Spectral gap of a quantum graph with 14 vertices and 20 wires

The wires are AB, AK, BM, DE, EL, HI of length 1; AC, AD, DG, EF, FK, IJ, JK, JL of length 2; BC, CH, EG, FH, GL, IN of length 3. The Hamiltonian is −d²/dx², with ψ continuous and outgoing slopes that add up to zero at each vertex, so λ₁ = 0. Bound the gap λ₂. Which wire's length matters most?

Bounds are rounded outwards (lower ones down, upper ones up). Percentages and ratios come from the printed bounds.

Cutting BM or IN disconnects the graph, so rearrangement compares it only with an interval of the same length 40 (Nicaise): λ₂ ≥ π²/1600 ≥ 0.00616.

From above, take ψ linear on each wire, with A = 0, B = 2, C = 4, D = −5, E = −5, F = 0, G = −8, H = 6, I = 7, J = 1, K = 0, L = −5, M = 2, N = 12.

wire | ℓ | ∫ψ′² | ∫ψ | ∫ψ²
AB | 1 | 4 | 1 | 4/3
AC | 2 | 8 | 4 | 32/3
AD | 2 | 25/2 | −5 | 50/3
AK | 1 | 0 | 0 | 0
BC | 3 | 4/3 | 9 | 28
BM | 1 | 0 | 2 | 4
CH | 3 | 4/3 | 15 | 76
DE | 1 | 0 | −5 | 25
DG | 2 | 9/2 | −13 | 86
EF | 2 | 25/2 | −5 | 50/3
EG | 3 | 3 | −39/2 | 129
EL | 1 | 0 | −5 | 25
FH | 3 | 12 | 9 | 36
FK | 2 | 0 | 0 | 0
GL | 3 | 3 | −39/2 | 129
HI | 1 | 1 | 13/2 | 127/3
IJ | 2 | 18 | 8 | 38
IN | 3 | 25/3 | 57/2 | 277
JK | 2 | 1/2 | 1 | 2/3
JL | 2 | 18 | −4 | 14
all | 40 | 108 | 8 | 2866/3

With its mean removed, λ₂ ≤ 108/(2866/3 − 8²/40) = 810/7153 ≤ 0.1133.

On all such functions, ∫ψ′² − 0.111∫ψ² has the diagonal (2.778, 2.148, 0.8707, 1.815, 2.574, 1.074, 0.8707, 1.408, 1.611, 1.278, 1.815, 1.611, 0.963, 0.2223) and the off-diagonals −1.0185 for ℓ = 1, −0.537 for ℓ = 2 and −0.3888 for ℓ = 3. Of its pivots 2.78, 1.77, 0.574, 1.64, 1.94, 0.926, 0.383, 0.893, 0.450, 0.637, −4.25, 1.54, 0.182, 0.0033, one is negative, so these functions' gap exceeds 0.111. The rest of a general ψ vanishes at the vertices, adds its energy without a cross term, and costs at least π²/9. By Cauchy–Schwarz, 1/λ₂ ≤ 1/0.111 + 9/π², so λ₂ ≥ 0.1007. Dividing the wires into equal elements, the same two arguments give:

length | nodes | lower | upper | width/upper | time
1 | 34 | 0.1044 | 0.1056 | 1.1% | 2 ms
1/2 | 74 | 0.10455 | 0.10484 | 0.28% | 6 ms
1/4 | 154 | 0.104595 | 0.104665 | 0.067% | 20 ms
1/8 | 314 | 0.104604 | 0.104622 | 0.017% | 0.1 s

On a wire of length ℓ, a solution of energy k² is fixed by its end values, which allows an exact count. The number of levels below k² is Σ⌊kℓ/π⌋ plus the number of negative Gaussian pivots of the vertex matrix with diagonal Σ cot kℓ and off-diagonals −1/sin kℓ.

Here every kℓ is below π, so only the pivots count.

k | pivots, A to N | count
0.32343 | 8.61, 5.50, 1.77, 5.09, 6.03, 2.88, 1.19, 2.74, 1.38, 1.98, −13.1, 4.77, 0.573, 1.5×10⁻⁵ | 1
0.32344 | 8.61, 5.50, 1.77, 5.09, 6.03, 2.88, 1.19, 2.74, 1.38, 1.98, −13.1, 4.77, 0.573, −0.00013 | 2

The count alone gives 0.1046069 ≤ λ₂ ≤ 0.1046135, and its lower bound is 17 times the first one.

Shortening a wire cannot lower λ₂. Here each in turn loses a length of 1/2.

wire | trial ψ at its vertices | new λ₂ ≥ | new λ₂ ≤ | change of midpoint
FH | 0, 6 | 0.10736 | 0.10737 | +2.6%
IJ | 7, 1 | 0.10992 | 0.10993 | +5.1%
JL | 1, −5 | 0.10954 | 0.10955 | +4.7%
AD | 0, −5 | 0.10867 | 0.10868 | +3.9%
EF | −5, 0 | 0.10830 | 0.10831 | +3.5%
IN | 7, 12 | 0.10999 | 0.11000 | +5.1%
AC | 0, 4 | 0.10602 | 0.10603 | +1.4%
DG | −5, −8 | 0.10790 | 0.10791 | +3.1%
EG | −5, −8 | 0.10776 | 0.10777 | +3.0%
GL | −8, −5 | 0.10773 | 0.10774 | +3.0%
AB | 0, 2 | 0.10525 | 0.10526 | +0.62%
BC | 2, 4 | 0.10515 | 0.10516 | +0.52%
CH | 4, 6 | 0.10618 | 0.10619 | +1.5%
HI | 6, 7 | 0.10693 | 0.10694 | +2.2%
JK | 1, 0 | 0.10466 | 0.10467 | +0.05%
AK | 0, 0 | 0.10461 | 0.10462 | unresolved
BM | 2, 2 | 0.10470 | 0.10471 | +0.09%
DE | −5, −5 | 0.10606 | 0.10607 | +1.4%
EL | −5, −5 | 0.10605 | 0.10606 | +1.4%
FK | 0, 0 | 0.10467 | 0.10468 | +0.06%

Among these, the largest rise is 5.1%, for IN.